Cd–D stretches of CdH₂, deuterated, with 4 quanta

In CdH₂, take 2 Cd–D bonds that share their Cd atom (with D in place of H), and no other motion. With Δrᵢ a bond's extension and Morse parameters a = 1.37 Å⁻¹, let xᵢ = aᵢΔrᵢ ∈ ℝ, pᵢ = −i∂/∂xᵢ and yᵢ = 1 − exp(−xᵢ). Masses, angles and B3LYP/def2-TZVPP force constants, rounded, give in cm⁻¹

H = 16(p₁² + p₂²) − 0.56p₁p₂ + 25700(y₁² + y₂²) + 950y₁y₂.

With eigenvalues E₀ ≤ E₁ ≤ … counted by multiplicity, enclose the cluster E₁₀ to E₁₄, in which the bonds share 4 quanta. All claims are about this model, not about experiment.

Bounds, including derived ones and the highest Ritz value, are rounded outwards (lower ones down, upper ones up), and the fraction paid for each cross term is rounded up. Percentages come from the printed numbers.

Uncoupled, the Morse levels are 1282.498(v + ½) − 16(v + ½)². In products of those states the cluster's diagonal energies are 6085.8 for |40⟩, |04⟩; 6183.6 for |31⟩, |13⟩; 6216.2 for |22⟩. Moving one quantum gives elements such as ⟨40|H|31⟩ = 1.1 and ⟨31|H|22⟩ = 1.4; for harmonic bonds 1 and 2 with a single quantum it would be −0.28·40.08 + 475/40.08 = 0.6, where 40.08 is √(25700/16). The eigenvalues of this block are the usual local-mode estimate, and are not bounds.

To count levels, pay for each cross term out of its two squares (2|ab| ≤ a² + b²). That leaves 0.982 of the pᵢ² terms and 0.981 of the yᵢ² terms, so H is at least a sum of Morse oscillators with levels 1258.771(v + ½) − 15.712(v + ½)². It gives E₁₀ ≥ 5971.7, which is 113 too low. But it has just 15 states with at most 4 quanta, and the lowest of the others, |05⟩, proves E₁₅ ≥ 7073.4.

That is 856 above the highest Ritz value in those 15 products, 6217.21, so Temple's inequality, with that Ritz vector's variance, gives E₁₄ ≥ 6212.00. For the other levels it would divide by spacings inside the cluster. Lehmann's method needs only the outer gap: if (H − λ)(H − 7073.4) is negative on a j-dimensional space, then E_(15−j) > λ. The table gives the distance between Lehmann's and Ritz's bounds before rounding (but with their floating-point margins), for three levels and for the widest in the cluster, which is also given relative to the cluster's spread of 131.

quanta in the basis | functions | E₀ | E₁₀ | E₁₄ | widest | widest/spread | time
≤ 4 | 15 | 9.8×10⁻⁶ | 2.5 | 5.2 | 5.2 | 4.0% | 20 ms
≤ 6 | 28 | 1.2×10⁻⁷ | 0.26 | 0.58 | 0.58 | 0.44% | 20 ms
≤ 8 | 45 | 6.7×10⁻⁸ | 0.0023 | 0.0034 | 0.0034 | 0.0026% | 40 ms
≤ 10 | 66 | 8.9×10⁻⁸ | 4.3×10⁻⁵ | 4.8×10⁻⁵ | 5.5×10⁻⁵ | 4.2×10⁻⁵% | 50 ms

The best enclosures are 1274.43857 ≤ E₀ ≤ 1274.43858 and the following. The last column is the Ritz state's weight on products with all quanta in one bond, uncertified.

level | enclosure | block's eigenvalue | which is | weight
E₁₀ | [6084.74380, 6084.74386] | 6085.81 | too high | 1.00
E₁₁ | [6084.74382, 6084.74387] | 6085.81 | too high | 1.00
E₁₂ | [6182.50182, 6182.50187] | 6183.53 | too high | 0.0001
E₁₃ | [6182.53060, 6182.53066] | 6183.56 | too high | 0.0001
E₁₄ | [6215.28258, 6215.28264] | 6216.30 | too high | 8×10⁻⁷

The same calculation encloses the lower clusters. The lowest 2 levels of a cluster span [1.2099, 1.2100] with 1 quantum, [0.012250, 0.012270] with 2, [0.000120, 0.000140] with 3 and [0, 7.0×10⁻⁵] with 4. So for these Cd–D bonds the span provably shrinks from 1 to 4 quanta.

Gaps and ratios use the printed bounds unless stated. Intermediate decimals and uncertified values are each rounded from full precision.